Quantum energy of a crystal with the corner-linked octahedra structure at T = 1/4

An infinite crystal has lattice vectors (2, 0, 0), (0, 2, 0) and (0, 0, 2), with A of mass 3 at (0, 0, 0) and B of mass 1 at (1, 0, 0), (0, 1, 0), (0, 0, 1). Each pair along a unit vector n has energy ½κ(n·(u − u′))² in its displacements, with κ = 2 at distance 1 and κ = 1 at distance √2. With ħ and Boltzmann's constant 1, bound W, the excess of the quantum over the classical mean energy per mode.

Bounds are rounded outwards (lower ones down, upper ones up), and the gaps between them come from the printed numbers.

W is the mean of g = T(y coth y − 1), y = 2√x, over the eigenvalues x = ω² of D, the matrix of force constants with each row divided by the mass of its site. As a sum of 2Tx/(x + ν²) over Matsubara frequencies ν, g(x) has derivatives of alternating sign. Since (a − b)² ≤ 2a² + 2b² for each spring, x is at most twice the highest ω² of one atom with the rest clamped, so x ≤ 16.

Site A has six springs of 2 to mass 1, so its own block of D has eigenvalues 4/3, 4/3, 4/3 and it adds to tr D² 3×(4/3)² + 6×4/3 = 40/3.
Each of the three sites B has two springs of 2 to mass 3 and eight springs of 1 to mass 1, so its own block of D has eigenvalues 2, 2, 8 and it adds to tr D² 2×2² + 8² + 2×4/3 + 8×1 = 248/3.

For k = 0, 1, …, the moments mₖ = ⟨xᵏ⟩ begin 1, 10/3, 196/9, 9815/54, 133702/81, 7566305/486. The means of (16 − x)xᵏ begin 38/3, 284/9, 9001/54, 101858/81, 5269087/486.

A Gauss, Radau or Lobatto rule replaces the spectrum by a few weighted nodes with the same moments up to order K, fixing none, one or both ends of x's range as nodes. The others are the roots of a polynomial that is orthogonal under the weight which vanishes at those ends. The rule integrates a Hermite interpolant of g, whose remainder has one sign, so rules with a node at 0 give lower bounds and the others upper bounds.
K = 1: Lobatto gives (19/24) g(0) + (5/24) g(16), so W ≥ 0.364.
   Gauss gives g(10/3), so W ≤ 0.665.
K = 2: Radau gives (24/49) g(0) + (25/49) g(98/15), so W ≥ 0.524.
   Radau gives (361/385) g(142/57) + (24/385) g(16) ≈ 0.5083 + 0.1091, so W ≤ 0.618.
K = 3: Lobatto gives 0.4183 g(0) + 0.5574 g(5.282) + 0.02432 g(16) ≈ 0 + 0.5013 + 0.0426, so W ≥ 0.543.
   Gauss, from the roots of 576x² − 5895x + 7106, gives 0.7397 g(1.396) + 0.2603 g(8.839) ≈ 0.260 + 0.322, so W ≤ 0.582.
K = 4: Radau, from the roots of 42636x² − 500200x + 943127, gives 0.2166 g(0) + 0.5717 g(2.360) + 0.2117 g(9.371) ≈ 0 + 0.2981 + 0.2711, so W ≥ 0.5692.
   Radau, from the roots of 361452x² − 3456616x + 3854743, gives 0.7128 g(1.289) + 0.2822 g(8.274) + 0.004973 g(16) ≈ 0.23515 + 0.33533 + 0.00870, so W ≤ 0.5792.
K = 5: Lobatto, from the roots of x² − 11.137733x + 18.982045, gives 0.1833 g(0) + 0.58509 g(2.1004) + 0.230025 g(9.03733) + 0.001600 g(16) ≈ 0 + 0.28029 + 0.28825 + 0.00280, so W ≥ 0.5713.
   Gauss, from the roots of 3677598x³ − 57080100x² + 223966086x − 171913375, gives 0.60285 g(1.0112) + 0.2297 g(4.724) + 0.1674 g(9.786) ≈ 0.1635 + 0.1923 + 0.2200, so W ≤ 0.5758.

Gaps are relative to the last row's midpoint, W ≈ 0.574, and some odd K are skipped.
K | W ≥ | W ≤ | gap/W
6 | 0.5734 | 0.5753 | 0.33%
7 | 0.57373 | 0.57450 | 0.13%
8 | 0.57414 | 0.57442 | 0.049%
10 | 0.574257 | 0.574307 | 0.0087%
12 | 0.5742751 | 0.5742827 | 0.0013%
These rules and 12 exact moments took 1 s. The Wigner–Kirkwood series begins 10/9 − 784/405 + 31408/5103 − 8556928/382725 ≈ −17.03, with growing terms. At K = 8, knowing only x ≤ 32 gives W ≤ 0.57446, and having no ceiling W ≤ 0.57450, which multiply the gap by 1.1 and 1.3.

Taking diagonal elements on B alone, with moments 1, 4, 248/9, 6266/27, 171080/81, 4848494/243, …, bounds its kinetic energy per coordinate: 0.4573296 ≤ ⟨p²/2m⟩ ≤ 0.4573335, where classically it is 1/8.